Temple and Schur bounds for Cr₃Ni₂ as a 5-site fragment of the triangular lattice

Sites 1, 2, 4 are Cr³⁺ (s = 3/2); sites 3, 5 are Ni²⁺ (s = 1). H = Σ J Sᵢ·Sⱼ over 6 bonds (model values, cm⁻¹):
J = 12 on 1–3, 2–3, 3–4
J = 8 on 1–2, 2–4
J = −8 on 3–5
Bound E(S), the lowest energy of total spin S, and find the ground state's spin.

Bounds are rounded outwards (lower ones down, upper ones up), and the squared elements w and the terms of Schur's sum are rounded up. Errors and differences come from the printed numbers.

With S(…) summing spins, H is H₀ = 8 S(1,4)·S₂ + 12 S(1,2,4)·S₃ plus V = −8 S₃·S₅. If S(1,4), S(1,2,4) and S(1,2,3,4) have spins a, b and c, H₀ has Kambe's levels ε = −4 a(a+1) − 2 b(b+1) + 6 c(c+1) − 27. Also −8 S₃·S₅ ≥ −8×1×1 = −8.

By Weyl, a sector's nth level is at least its nth ε − 8; ρ is this bound for n = 2. Its first Kambe state has ⟨H⟩ = η ≥ E, where each bond of V adds J × projection factors × the dot product of the groups it joins. V's squared elements w to other states follow from 6j symbols, and only nonzero ones are listed. Temple gives E ≥ η − Σw/(ρ − η) if η < ρ. The Schur complement gives E ≥ L if L < ρ and Σ w/(ε − 8 − L) ≤ η − L.

S = 1/2, 15 multiplets: (a, b, c) = (3, 3/2, 1/2) at ε = −78, (3, 5/2, 3/2) at −70, (3, 3/2, 3/2) at −60, (2, 3/2, 1/2) at −54, …
  η = −78 − 8×(−2/3)×(−1) = −250/3, between −83.3334 and −83.3333, and ρ = −78.
  To (3, 3/2, 3/2) at −60: w = 8²×5/9 < 35.556
  Temple: E ≥ −83.3334 − 35.556/5.3333 ≥ −90.01, worse than Weyl's −86.
  Schur: L = −85.38 works, as 35.556/17.38 ≤ 2.0458 ≤ 2.0466.

S = 3/2, 24 multiplets: (a, b, c) = (3, 3/2, 1/2) at ε = −78, (3, 5/2, 3/2) at −70, (3, 3/2, 3/2) at −60, (2, 3/2, 1/2) at −54, …
  η = −78 − 8×(−2/3)×(1/2) = −226/3, between −75.334 and −75.333, and ρ = −78.
  To (3, 3/2, 3/2) at −60: w = 8²×25/18 < 88.89
  Temple fails, as η ≥ ρ.
  Schur: L = −81.79 works, as 88.89/13.79 ≤ 6.446 ≤ 6.456.

S = 5/2, 24 multiplets: (a, b, c) = (3, 5/2, 3/2) at ε = −70, (3, 3/2, 3/2) at −60, (3, 7/2, 5/2) at −54, (2, 5/2, 3/2) at −46, …
  η = −70 − 8×(−2/5)×(3/2) = −65.2, and ρ = −68.
  To (3, 5/2, 5/2) at −40: w = 8²×98/75 < 83.63
  Temple fails, as η ≥ ρ.
  Schur: L = −69.16 works, as 83.63/21.16 ≤ 3.953 ≤ 3.96.

Diagonalization certifies −84.52418 ≤ E(1/2) ≤ −84.52417. Errors from that upper end, relative to η − E ≈ −83.3333 + 84.52417 = 1.19087, with Schur and Ritz keeping the lowest Kambe states exactly:
  Weyl: ≥ −86 (124%)
  Temple: ≥ −90.01 (461%)
  1 to 2 states: ≥ −85.38 (72%), ≤ −83.3333 (100%)
  3 states: ≥ −84.52418 (<0.01%), ≤ −84.52417 (<0.01%)
Second-order perturbation theory, −83.3333 − 35.556/18 ≈ −85.31, is too low by 66% of η − E.

For other spins Weyl gives E(7/2) ≥ −62 from (3, 7/2, 5/2), E(9/2) ≥ −38 from (3, 9/2, 7/2), E(11/2) ≥ 16 from (3, 9/2, 9/2), and no less for the rest. So S = 1/2 is lowest, by between −81.79 + 84.52417 = 2.73417 and −75.333 + 84.52418 = 9.19118 cm⁻¹.